The one-dimensional soft-Coulomb model of H₃

Three electrons on a continuous line repel by w(r) = 1/√(r² + 0.5625), in atomic units. Fixed nuclei of charges 1, 1 and 1 at x = −2.5, 0 and 2.5 attract each with v(x) = −1/√((x + 2.5)² + 0.5625) − 1/√(x² + 0.5625) − 1/√((x − 2.5)² + 0.5625). E is the lowest quartet, and E′ the second quartet. Nuclear repulsion is not included.

Bounds, including those on v and orbital energies, are rounded outwards (lower ones down, upper ones up). Gaps come from the printed numbers.

Cutting the line at ±24 with Neumann conditions can only lower E, and v ≥ −0.126 outside. With one, two or three electrons out there, their repulsion dropped and the rest bounded as below, the energy is at least −2.892 − 0.126 = −3.018, −1.749 − 2 × 0.126 = −2.001 or −3 × 0.126 = −0.378. So a lower bound for |x| < 24 holds on the whole line, up to −3.018.

At the nuclei, v(0) = −1/√6.8125 − 4/3 − 1/√6.8125 = −2.100 and v(2.5) = −1/√25.5625 − 1/√6.8125 − 4/3 = −1.914. Inside the cuts, orbitals 1 to 7 have energies of at least −1.749, −1.481, −1.222, −0.768, −0.551, −0.400, −0.301. Dropping w gives E ≥ −1.749 − 1.481 − 1.222 = −4.452.

A preliminary trial state gives E ≤ −3.4. Bazley's inequality w ≥ P[P(w + c)⁻¹P]⁻¹P − c holds for any projection P and shift c > 0. If P keeps the orbital products with energy under the cutoff −3.4 + 3c, all others stay at or above −3.4, and a finite matrix gives the bound. Projected singly, the pairs in the orbitals (1,2,3), even or odd under exchange, would trade means for harmonic means:
pair | number | ⟨w⟩ | 1/⟨1/(w + 0.1)⟩ − 0.1
(1,2) odd | 1 | 0.541 − 0.168 ≈ 0.373 | 0.326
(1,3) odd | 1 | 0.531 − 0.122 ≈ 0.409 | 0.363
(2,3) odd | 1 | 0.526 − 0.199 ≈ 0.327 | 0.259
First order is about −4.452 + 0.373 + 0.409 + 0.327 ≈ −3.343. The cutoff −3.1 keeps 26 quartets and gives −3.432. The best trial state's main configurations in the first eight orbitals have these uncertified weights.
orbitals | energy | in that matrix's lowest state | in the best trial state
(1,2,3) | −1.749 − 1.481 − 1.222 = −4.452 | 0.9277 | 0.9110
(1,3,4) | −1.749 − 1.222 − 0.768 = −3.739 | 0.0474 | 0.0550
(1,2,5) | −1.749 − 1.481 − 0.551 = −3.781 | 0.0235 | 0.0294
(1,2,7) | −1.749 − 1.481 − 0.301 = −3.531 | 0.0007 | 0.0008
(3,4,5) | −1.222 − 0.768 − 0.551 = −2.541 | left out | 0.0007
(2,3,7) | −1.481 − 1.222 − 0.301 = −3.004 | left out | 0.0002
all others | – | 0.0007 | 0.0029

Rayleigh–Ritz with walls at ±24 gives upper bounds, and gaps are relative to w's effect, 1.04.
c | cutoff | Neumann states | lower | upper | gap | time
0.1 | −3.1 | 26 | −3.432 | −3.406 | 2.5% | 70 ms
0.3 | −2.5 | 73 | −3.4200 | −3.4099 | 0.97% | 90 ms
0.7 | −1.3 | 508 | −3.4152 | −3.4126 | 0.25% | 0.26 s
1 | −0.4 | 1291 | −3.4144 | −3.4131 | 0.13% | 0.99 s
So −3.4144 ≤ E ≤ −3.4131. The trial state has ⟨Σw⟩ ≈ 0.971 and largest natural occupations 0.999, 0.997, 0.997, 0.003, with 1.0336, 0.9328 and 1.0336 electrons nearest to x = −2.5, 0 and 2.5.

The same method encloses the other state.
state | bound without w (inside the cuts) | main orbitals and weight | lower | upper | minus E
second quartet | −3.998 | (1,2,4), 54% | −3.0461 | −3.0447 | [0.3670, 0.3697]

Moving the three nuclei gives:
spacings | nuclear repulsion | that plus E | E′ − E
1.5, 1.5 | 2w(1.5) + w(3) = 1.5160 | [−2.1886, −2.1831] | [0.1763, 0.1846]
2, 2 | 2w(2) + w(4) = 1.1820 | [−2.3604, −2.3564] | [0.2726, 0.2784]
2.5, 2.5 | 2w(2.5) + w(5) = 0.96405 | [−2.4504, −2.4490] | [0.3670, 0.3697]
3, 3 | 2w(3) + w(6) = 0.8121 | [−2.4985, −2.4970] | [0.4358, 0.4394]
4, 4 | 2w(4) + w(8) = 0.6159 | [−2.53468, −2.53403] | [0.50382, 0.50597]
The total falls at each step outwards.